Choosing operators to bound an observable: one B–H σ bond and one B–N π bond of aminoborane

Aminoborane (BH₄N, SMILES BN). Bond lengths in Å: B–N 1.38; B–H4 1.17. We keep 4 electrons in 4 localized RHF/cc-pVDZ orbitals, and freeze the other 12. Filled in the mean field: 1 = σ(B–H4), 2 = π(B–N). Empty: 3 = π*(B–N), 4 = σ*(B–H4).

Let a_p and b_p remove an up and a down electron from orbital p, and E_pq = a_p†a_q + b_p†b_q. Then H = Σ h_pq E_pq + ½ Σ (pq|rs) (E_pq E_rs − δ_qr E_ps) is defined by these rounded integrals, with h_pq = h_qp and (pq|rs) = (qp|rs) = (rs|pq). Any others are set to zero. That can drop small repulsion integrals, apart from their mean field, which we add to h. With that and the rounding, this H is only a model of the active space. Energies are in millihartree.
h11 = −1734, h22 = −1545, h33 = −1215, h44 = −920, h14 = −31, h23 = 17
(11|11) = 640, (11|22) = 273, (11|33) = 390, (11|44) = 588, (22|22) = 567, (22|33) = 392, (22|44) = 295, (33|33) = 460, (33|44) = 409, (44|44) = 588
(12|12) = 4, (13|13) = 30, (14|14) = 134, (23|23) = 82, (24|24) = 4, (34|34) = 27
(11|14) = −51, (11|23) = 50, (22|14) = 43, (22|23) = −108, (33|14) = 70, (33|23) = 21, (44|14) = −39, (44|23) = 49
(12|13) = 10, (12|24) = 3, (12|34) = 9, (13|24) = 9, (13|34) = 25, (14|23) = 12, (24|34) = 9

E₀ is the lowest energy of this finite-basis H for 4 electrons with total spin 0. ⟨H⟩ is linear in the moments γ_pq = ⟨E_pq⟩ and Γ(pq|rs) = ⟨E_pq E_rs⟩ − δ_qr γ_ps, the spin-free one- and two-electron reduced density matrices (RDMs). As H is real, we can take the state to be real, with γ_pq = γ_qp and Γ(pq|rs) = Γ(rs|pq) = Γ(qp|sr). Minimizing ⟨H⟩ over all values of the moments that meet a chosen set of necessary conditions is a semidefinite program, and gives a lower bound (the variational 2-RDM method, or bootstrap).

Our operators are the excitations E_pq, the triplet excitations M_pq = √6 b_p†a_q, the singlet pairs S_pq = b_q a_p + b_p a_q, the triplet pairs T_pq = √6 a_q a_p, the hole pairs S† and T†, and c_p = √2 a_p and c†. The square roots only clear fractions. Averaging a state over all directions of its spin leaves γ and Γ unchanged, so we always do so, for trial states too. Then γ and Γ determine the averages of our operators' products. Normal ordering gives
⟨E_pq†E_rs⟩ = δ_pr γ_qs + Γ(qp|rs)
⟨M_pq†M_rs⟩ = 3δ_pr γ_qs − Γ(qp|rs) − 2Γ(qs|rp)
⟨S_pq†S_rs⟩ = Γ(pr|qs) + Γ(ps|qr)
For holes, add 2δ_pq w_rs + 2δ_rs w_pq − δ_ps w_rq − δ_rq w_ps to each Γ(pq|rs), where w = δ − γ.

The N-representability conditions that we impose are:
- Sum rules, two for the number of electrons and one for the total spin: Σ γ_pp = 4, Σ_r Γ(pq|rr) = 3γ_pq and Σ_r Γ(pr|rq) = 0.
- Box bounds: 0 ≤ γ_pp ≤ 2, 0 ≤ Γ(pp|qq) ≤ 4, and any other γ is within ±1 and Γ within ±2.
- ⟨A†A⟩ ≥ 0 for each single operator A above.
- The square O†O has ⟨O†O⟩ ≥ 0 for every real combination O of the operators in a chosen basis, so that their moment matrix ⟨A†B⟩ is positive semidefinite. It has a block for each type of operator, and the constant 1 counts as type E. Complete blocks give the P (S, T), Q (S†, T†) and G (E, M) conditions.

This H is small enough to diagonalize, so we do that first. To make a trial state, we take the main kets of the exact lowest state, and optimize and round their amplitudes. This trial state, which we don't normalize, gives an upper bound. In its kets, pq creates the singlet pair a_p†b_q† + a_q†b_p†, and pp creates a_p†b_p†.
ψ = 100|11 22⟩ − 9|11 33⟩ − 8|22 44⟩ + 3|11 23⟩ − 2|22 33⟩ + |12 34⟩
Its energy is U ≈ −4286.184, and its correlation energy, counted from its first ket, is 19.2. The orbitals hold 1.99, 1.98, 0.02 and 0.01 electrons. By the gap we mean U minus the lower bound, and by a gain or loss a rise or fall of the lower bound. We also solve with complete blocks beforehand, and use that bound and E₀ to judge our progress and decide when to stop.

We want to bound X = Γ(23|23) in the lowest state with this number and spin. It is twice the amplitude for moving a pair between orbitals 2 and 3, and is −0.177 in ψ. That lowest state has ⟨H⟩ ≤ U, so we add that to the conditions, and find the least and the greatest X that they allow. We start from an empty basis, and add 16 operators by a greedy search for the energy's bound. That gives this basis:
Complete blocks: S
Block M: M14, M22, M23, M32, M33, M41

We first find the interval that complete blocks allow, so that we can stop if ours gets nearly as narrow. At each step we look for single operators or groups of up to three that would rule out the solution at either end, and shortlist them by cheap estimates that use ψ. We try each candidate by solving for both ends again, and keep the one that narrows the interval most per operator. Those that we show or work through are picked afterwards: the winner, the best for each end and for the energy, and a sample that favours the better ones. We give each with the lowest eigenvalue that its block would have at each end's solution, and with what it would gain for the energy's own lower bound. The ends are rounded outwards, and their rises and falls follow from the rounded ends. Choices are made before rounding, and ties or very near ties are broken arbitrarily. Gains, losses and computed bounds follow from the rounded gaps, so a very small gain or loss shows as zero. Moments, matrix entries, weights and other diagnostics are each rounded from unrounded values, so they can disagree in the last digits, or show as zero when small. Numbers are computed in floating point unless they are called proved. Proved bounds are also rounded outwards, and the proof rounds U up. By the minimizer we mean the optimal moments, taken near their analytic centre if they aren't unique.

Step 1. Now −0.521 ≤ X ≤ 0.127, and the gap is 21.00. We try 8 candidates, and show 7.
The solution with the least X has γ14 = −0.067 (0.00 in ψ; coefficient −62 in ⟨H⟩, counting every term with this moment), γ11 = 1.851 (1.99 in ψ), Γ(11|14) = 0.028 (−0.001 in ψ; coefficient −102 in ⟨H⟩), γ44 = 0.079, Γ(11|11) = 1.701, Γ(11|44) = 0.000, Γ(14|14) = −0.285 and Γ(14|41) = 0.000. For O = M14 + 0.6 M11 − 0.1 M41,
⟨O†O⟩ = [3γ44 − 2Γ(11|44) − Γ(14|41)] + 0.36[3γ11 − 3Γ(11|11)] + 0.01[3γ11 − 2Γ(11|44) − Γ(14|41)] + 1.2[3γ14 − 3Γ(11|14)] + 0.6Γ(14|14) + 0.36Γ(11|14) = 0.237 + 0.162 + 0.056 − 0.342 − 0.171 + 0.010 = −0.048, against 0.0038 in ψ.
add | eigenvalue at the least X | at the greatest | rise of the least X | fall of the greatest | gain for the energy
M11 | −0.072 | −0.044 | 0.019 | 0.010 | 1.45
M12, M21 | −2.0 | −5.2 | 0.004 | 0.052 | 0.09
M44 | −0.047 | −0.023 | 0.019 | 0.010 | 1.45
S11†, S22† | −1.4 | −3.4 | 0.004 | 0.052 | 0.09
S11†, S44† | −0.084 | −0.053 | 0.023 | 0.050 | 3.47
S22†, S23† | −0.18 | −0.064 | 0.078 | 0.042 | 9.98
S22†, S33† | −0.25 | −0.016 | 0.079 | 0.016 | 4.37
We keep S22† and S23†.

Step 2. Now −0.443 ≤ X ≤ 0.085, and the gap is 11.02. We try 12 candidates, and show 6.
The solution with the greatest X has Γ(12|12) = −1.96 (0.00 in ψ; coefficient 4 in ⟨H⟩), γ11 = 1.98, γ22 = 1.98, Γ(11|11) = 1.96 and Γ(22|22) = 1.97. For O = S11† + S22†,
⟨O†O⟩ = [4 − 4γ11 + 2Γ(11|11)] + [4 − 4γ22 + 2Γ(22|22)] + 4Γ(12|12) = 0.00 + 0.02 − 7.84 = −7.82, against 0.07 in ψ.
add | at the least | at the greatest | rise | fall | energy
E12, E21 | −1.3 | −1.9 | 0.015 | 0.086 | 0.14
E13, E21 | −0.022 | −0.090 | 0.003 | 0.035 | 1.21
M11 | −0.034 | −0.050 | 0.009 | 0.006 | 0.56
M12, M21 | −4.3 | −5.9 | 0.017 | 0.087 | 0.16
S11† | −2.9 | −3.9 | 0.036 | 0.106 | 1.33
S33† | −0.10 | −0.017 | 0.074 | 0.027 | 1.12
We keep S11†, which puts a singlet pair into σ(B–H4).

Step 3. Now −0.407 ≤ X ≤ −0.021, and the gap is 9.69. We try 12 candidates, and show 8.
The solution with the greatest X has Γ(14|23) = −0.51 (−0.02 in ψ; coefficient 24 in ⟨H⟩), γ11 = 1.98, γ33 = 0.02, γ44 = 0.02, Γ(14|14) = −0.18, Γ(14|32) = −0.02, Γ(14|41) = 0.00 and Γ(23|32) = 0.00. For O = E23 + 0.5 E14 + 0.3 E41,
⟨O†O⟩ = [γ33 + Γ(23|32)] + 0.25[γ44 + Γ(14|41)] + 0.09[γ11 + Γ(14|41)] + Γ(14|32) + 0.6Γ(14|23) + 0.3Γ(14|14) = 0.020 + 0.005 + 0.178 − 0.020 − 0.306 − 0.054 = −0.177, against 0.15 in ψ.
add | at the least | at the greatest | rise | fall | energy
E14, E23, E41 | −0.24 | −0.13 | 0.025 | 0.024 | 1.74
E14, E32 | −0.084 | −0.11 | 0.006 | 0.018 | 0.63
M11 | −0.020 | −0.045 | 0.008 | 0.008 | 0.77
M44 | −0.012 | −0.057 | 0.008 | 0.008 | 0.77
S14† | −0.045 | −0.012 | 0.012 | 0.003 | 0.34
S33† | −0.13 | −0.027 | 0.046 | 0.007 | 2.20
S44† | −0.059 | −0.023 | 0.021 | 0.019 | 1.88
T12†, T13† | −0.0065 | −0.10 | 0.000 | 0.000 | 0.00
We keep S33†, which puts a singlet pair into π*(B–N).

Step 4. Now −0.361 ≤ X ≤ −0.028, and the gap is 7.49. We try 10 candidates, and show 7.
The solution with the greatest X has Γ(14|23) = −0.50 (−0.02 in ψ; coefficient 24 in ⟨H⟩), γ11 = 1.98, γ33 = 0.02, Γ(14|41) = 0.00 and Γ(23|32) = 0.00. For O = E23 + 0.2 E41,
⟨O†O⟩ = [γ33 + Γ(23|32)] + 0.04[γ11 + Γ(14|41)] + 0.4Γ(14|23) = 0.020 + 0.079 − 0.200 = −0.101, against 0.091 in ψ.
add | at the least | at the greatest | rise | fall | energy
E14, E23, E32 | −0.23 | −0.11 | 0.033 | 0.022 | 2.56
E14, E23, E41 | −0.15 | −0.13 | 0.018 | 0.025 | 1.94
E14, E32 | −0.13 | −0.11 | 0.026 | 0.019 | 2.32
E14, E32, E41 | −0.15 | −0.12 | 0.053 | 0.040 | 4.16
E23, E41 | −0.068 | −0.10 | 0.004 | 0.021 | 1.49
S14† | −0.0040 | −0.012 | 0.001 | 0.002 | 0.09
S44† | −0.026 | −0.028 | 0.012 | 0.027 | 1.26
We keep S44†, which puts a singlet pair into σ*(B–H4).

Step 5. Now −0.349 ≤ X ≤ −0.055, and the gap is 6.23. We try 10 candidates, and show 7.
The solution with the least X has Γ(14|23) = −0.59 (−0.02 in ψ; coefficient 24 in ⟨H⟩), γ22 = 1.93, γ44 = 0.02, Γ(14|41) = 0 and Γ(23|32) = 0.01. For O = E14 + 0.3 E32,
⟨O†O⟩ = [γ44 + Γ(14|41)] + 0.09[γ22 + Γ(23|32)] + 0.6Γ(14|23) = 0.020 + 0.175 − 0.354 = −0.159, against 0.18 in ψ.
add | at the least | at the greatest | rise | fall | energy
E13, E42 | −0.072 | −0.073 | 0.013 | 0.018 | 0.84
E14, E23, E32 | −0.25 | −0.14 | 0.039 | 0.027 | 2.70
E14, E32 | −0.14 | −0.13 | 0.036 | 0.026 | 2.69
E23, E41 | −0.088 | −0.14 | 0.011 | 0.032 | 2.05
M13, M42 | −0.057 | −0.073 | 0.008 | 0.020 | 0.74
M44 | −0.054 | −0.027 | 0.000 | 0.004 | 0.05
S14† | −0.0029 | −0.0094 | 0.000 | 0.003 | 0.05
We keep E14 and E32.

Step 6. Now −0.313 ≤ X ≤ −0.081, and the gap is 3.54. We try 17 candidates, and show 7.
The solution with the greatest X has Γ(14|23) = −0.170 (−0.02 in ψ; coefficient 24 in ⟨H⟩), γ11 = 1.98, γ22 = 2.00, γ44 = 0.014, Γ(14|14) = −0.167, Γ(14|32) = 0.00, Γ(14|41) = 0 and Γ(23|32) = 0.00. For O = E14 + 0.1 E32 + 0.1 E41,
⟨O†O⟩ = [γ44 + Γ(14|41)] + 0.01[γ22 + Γ(23|32)] + 0.01[γ11 + Γ(14|41)] + 0.2Γ(14|23) + 0.2Γ(14|14) + 0.02Γ(14|32) = 0.0140 + 0.0200 + 0.0198 − 0.0340 − 0.0334 + 0.0000 = −0.0136, against 0.017 in ψ.
add | at the least | at the greatest | rise | fall | energy
E22 | −0.00041 | −0.000007 | 0.001 | 0.000 | 0.01
E22, E23 | −0.017 | −0.0066 | 0.004 | 0.001 | 0.01
E33 | −0.0074 | −0.000043 | 0.005 | 0.000 | 0.06
E41 | −0.016 | −0.014 | 0.028 | 0.019 | 1.51
E44 | −0.0011 | −0.00015 | 0.000 | 0.000 | 0.00
T12, T34 | 0.019 | −0.0029 | 0.000 | 0.000 | 0.00
T24, T34 | −0.094 | −0.030 | 0.000 | 0.000 | 0.00
We keep E41, which moves an electron from σ(B–H4) to σ*(B–H4).

Step 7. Now −0.285 ≤ X ≤ −0.100, and the gap is 2.031. We try 16 candidates, and show 5.
The solution with the least X has Γ(24|43) = −0.053 (0.00 in ψ; coefficient 18 in ⟨H⟩), Γ(23|23) = −0.285 (−0.18 in ψ; coefficient 82 in ⟨H⟩), γ22 = 1.95, γ33 = 0.047, γ44 = 0.016, Γ(22|33) = 0.004, Γ(23|32) = 0.004, Γ(23|44) = 0.058 and Γ(44|44) = 0.014. For O = M23 − M44 − 0.1 M32,
⟨O†O⟩ = [3γ33 − 2Γ(22|33) − Γ(23|32)] + [3γ44 − 3Γ(44|44)] + 0.01[3γ22 − 2Γ(22|33) − Γ(23|32)] + 1.8[Γ(23|44) + 2Γ(24|43)] + 0.6Γ(23|23) = 0.129 + 0.006 + 0.058 − 0.086 − 0.171 = −0.064, against 0.0027 in ψ.
add | at the least | at the greatest | rise | fall | energy
E11 | −0.000002 | −0.000004 | 0.000 | 0.000 | 0.000
E33 | −0.011 | −0.000005 | 0.012 | 0.000 | 0.217
M44 | −0.041 | −0.022 | 0.002 | 0.002 | 0.069
S14† | −0.0026 | −0.014 | 0.002 | 0.002 | 0.078
T13, T24 | 0.0030 | −0.012 | 0.000 | 0.001 | 0.000
We keep E33, which counts the electrons in π*(B–N).

Step 8. Now −0.273 ≤ X ≤ −0.100, and the gap is 1.814. We try 14 candidates, and show 5.
The solution with the greatest X has γ22 = 1.992 (1.982 in ψ) and Γ(12|42) = −0.007 (0.000 in ψ; coefficient 6 in ⟨H⟩). For A = S14† and B = S22†,
⟨A†A⟩ = 2 − γ11 − γ44 + Γ(11|44) + Γ(14|41) = 0.000
⟨A†B⟩ = 2Γ(12|42) = −0.014, ⟨B†B⟩ = 4 − 4γ22 + 2Γ(22|22) = 0.010
So O = A + 0.7B has ⟨O†O⟩ = −0.015, against 0.017 in ψ.
add | at the least | at the greatest | rise | fall | energy
E11 | −0.000024 | −0.000004 | 0.000 | 0.000 | 0.000
S14† | −0.0039 | −0.014 | 0.002 | 0.002 | 0.079
E23 | −0.0067 | −0.0073 | 0.002 | 0.002 | 0.000
M44 | −0.041 | −0.022 | 0.002 | 0.002 | 0.068
T24, T34 | −0.086 | −0.035 | 0.000 | 0.000 | 0.000
We keep S14†, which puts a singlet pair into σ(B–H4) and σ*(B–H4).

Step 9. Now −0.271 ≤ X ≤ −0.102, and the gap is 1.735. We try 15 candidates, and show 7.
The solution with the greatest X has Γ(14|32) = 0.017 (0.003 in ψ; coefficient 24 in ⟨H⟩) and γ33 = 0.008 (0.019 in ψ). For A = E23 and B = E14,
⟨A†A⟩ = γ33 + Γ(23|32) = 0.008
⟨A†B⟩ = Γ(14|32) = 0.0169, ⟨B†B⟩ = γ44 + Γ(14|41) = 0.014
So O = A − 0.8B has ⟨O†O⟩ = −0.010, against 0.022 in ψ.
add | at the least | at the greatest | rise | fall | energy
1 | −0.000044 | −0.000016 | 0.000 | 0.000 | 0.003
E12, E43 | −0.0044 | −0.011 | 0.000 | 0.004 | 0.031
E23 | −0.0047 | −0.0088 | 0.001 | 0.004 | 0.001
E44 | −0.00022 | −0.000031 | 0.000 | 0.000 | 0.000
M11 | −0.046 | −0.026 | 0.000 | 0.000 | 0.000
S13†, S24† | −0.0015 | 0 | 0.001 | 0.000 | 0.003
T13, T24 | 0.016 | −0.015 | 0.000 | 0.002 | 0.000
We keep E23, which moves an electron from π*(B–N) to π(B–N).

Step 10. Now −0.270 ≤ X ≤ −0.106, and the gap is 1.734. We try 13 candidates, and show 6.
The solution with the greatest X has γ33 = 0.008 (0.019 in ψ) and Γ(12|34) = −0.012 (−0.007 in ψ; coefficient 18 in ⟨H⟩). For A = E43 and B = E12,
⟨A†A⟩ = γ33 + Γ(34|43) = 0.0052
⟨A†B⟩ = Γ(12|34) = −0.0122, ⟨B†B⟩ = γ22 + Γ(12|21) = 0.012
So O = A + 0.8B has ⟨O†O⟩ = −0.0066, against 0.018 in ψ.
add | at the least | at the greatest | rise | fall | energy
1 | −0.00087 | −0.000016 | 0.001 | 0.000 | 0.002
E12, E13 | −0.046 | −0.021 | 0.000 | 0.000 | 0.000
E12, E43 | −0.010 | −0.0042 | 0.002 | 0.001 | 0.166
E22 | −0.00088 | −0.000016 | 0.001 | 0.000 | 0.002
E24, E34 | −0.045 | −0.020 | 0.000 | 0.000 | 0.000
S13†, S24† | −0.0023 | 0 | 0.001 | 0.000 | 0.003
We keep E12 and E43.

Step 11. Now −0.268 ≤ X ≤ −0.107, and the gap is 1.568. We try 17 candidates, and show 6.
The solution with the least X has Γ(12|31) = −0.019 (−0.054 in ψ; coefficient 20 in ⟨H⟩), Γ(23|23) = −0.27 (−0.18 in ψ; coefficient 82 in ⟨H⟩), γ11 = 1.985, γ22 = 1.96, γ33 = 0.042, Γ(11|11) = 1.985, Γ(11|23) = 0.090, Γ(22|33) = 0.004 and Γ(23|32) = 0.004. For O = M11 + 0.9 M23 − 0.1 M32,
⟨O†O⟩ = [3γ11 − 3Γ(11|11)] + 0.81[3γ33 − 2Γ(22|33) − Γ(23|32)] + 0.01[3γ22 − 2Γ(22|33) − Γ(23|32)] − 1.6[Γ(11|23) + 2Γ(12|31)] + 0.54Γ(23|23) = 0.000 + 0.092 + 0.059 − 0.083 − 0.146 = −0.078, against 0.0042 in ψ.
add | at the least | at the greatest | rise | fall | energy
E22 | −0.0012 | −0.00019 | 0.001 | 0.000 | 0.019
E31 | −0.000003 | 0 | 0.000 | 0.000 | 0.000
E44 | −0.047 | −0.020 | 0.000 | 0.000 | 0.000
M44 | −0.044 | −0.026 | 0.008 | 0.008 | 0.303
M11 | −0.048 | −0.028 | 0.008 | 0.008 | 0.303
S12†, S13†, S34† | 0 | −0.000023 | 0.000 | 0.000 | 0.000
We keep M44, which flips the spin in σ*(B–H4).

Step 12. Now −0.2592 ≤ X ≤ −0.1155, and the gap is 1.265. We try 12 candidates, and show 6.
The solution with the greatest X has γ33 = 0.009 (0.019 in ψ) and Γ(12|21) = −1.979 (−1.968 in ψ; coefficient 4 in ⟨H⟩). For A = E43, B = E12 and C = E42,
⟨A†A⟩ = γ33 + Γ(34|43) = 0.0072
⟨A†B⟩ = Γ(12|34) = −0.00942, ⟨B†B⟩ = γ22 + Γ(12|21) = 0.0124
⟨A†C⟩ = γ23 + Γ(24|43) = 0.042, ⟨B†C⟩ = Γ(12|24) = −0.001, ⟨C†C⟩ = γ22 + Γ(24|42) = 1.98
So O = A + 0.7B − 0.02C has ⟨O†O⟩ = −0.00077, against 0.015 in ψ.
add | at the least | at the greatest | rise | fall | energy
1 | −0.0011 | −0.00040 | 0.0007 | 0.0003 | 0.017
E13, E42 | −0.0012 | −0.00068 | 0.0012 | 0.0012 | 0.043
E21, E34 | −0.0052 | −0.0047 | 0.0006 | 0.0017 | 0.019
E21, E42 | −0.0016 | −0.0013 | 0.0007 | 0.0011 | 0.034
E34 | −0.00049 | −0.0012 | 0.0000 | 0.0000 | 0.000
E42 | −0.00057 | −0.00055 | 0.0007 | 0.0011 | 0.034
We keep E42, which moves an electron from π(B–N) to σ*(B–H4).

Step 13. Now −0.2585 ≤ X ≤ −0.1166, and the gap is 1.231. We try 10 candidates, and show 7.
The solution with the least X has γ22 = 1.962 (1.982 in ψ) and Γ(12|34) = −0.018 (−0.007 in ψ; coefficient 18 in ⟨H⟩). For A = E12, B = E43 and C = E21,
⟨A†A⟩ = γ22 + Γ(12|21) = 0.01052
⟨A†B⟩ = Γ(12|34) = −0.01845, ⟨B†B⟩ = γ33 + Γ(34|43) = 0.0343
⟨A†C⟩ = Γ(12|12) = 0.0069, ⟨B†C⟩ = Γ(12|43) = 0, ⟨C†C⟩ = γ11 + Γ(12|21) = 0.034
So O = A + 0.5B − 0.2C has ⟨O†O⟩ = −0.00076, against 0.012 in ψ.
add | at the least | at the greatest | rise | fall | energy
E22 | −0.0012 | −0.00045 | 0.0010 | 0.0004 | 0.024
1 | −0.0012 | −0.00045 | 0.0010 | 0.0004 | 0.024
E11 | −0.0011 | −0.00041 | 0.0009 | 0.0004 | 0.022
E13 | −0.00085 | −0.00022 | 0.0005 | 0.0001 | 0.009
E21 | −0.0010 | −0.00076 | 0.0000 | 0.0000 | 0.000
E21, E34 | −0.0050 | −0.0045 | 0.0006 | 0.0007 | 0.003
E44 | −0.000033 | −0.000009 | 0.0002 | 0.0000 | 0.003
We keep E22, which counts the electrons in π(B–N).

We have added 16 operators. We stop here to keep the program small. A greedy search for the energy's bound, in which we allow larger groups, would have added the constant, E13, E14, E21, E22, E23, E32, E33, E34, E41, M11, S11†, S22†, S23†, S33† and S44† instead.
basis | least X | greatest X | energy's gap
chosen for X | −0.258 | −0.117 | 1.207
chosen for the energy | −0.257 | −0.118 | 1.201
complete | −0.251 | −0.126 | 0.957

For a proof, we bound H + fX from below with our basis, where 1/|f| is about the multiplier of the energy condition at each end. The certificates, rounded to rational numbers and verified in exact arithmetic, prove that in every state with this number and spin:
⟨H⟩ + 35X ≥ −4295.20, so ⟨H⟩ ≤ −4286.18 gives X ≥ −0.258.
⟨H⟩ − 34X ≥ −4282.21, so ⟨H⟩ ≤ −4286.18 gives X ≤ −0.116.
So we have proved −0.258 ≤ X ≤ −0.116 in the lowest state of this H with this number and spin. The exact state from our earlier diagonalization has X ≈ −0.181.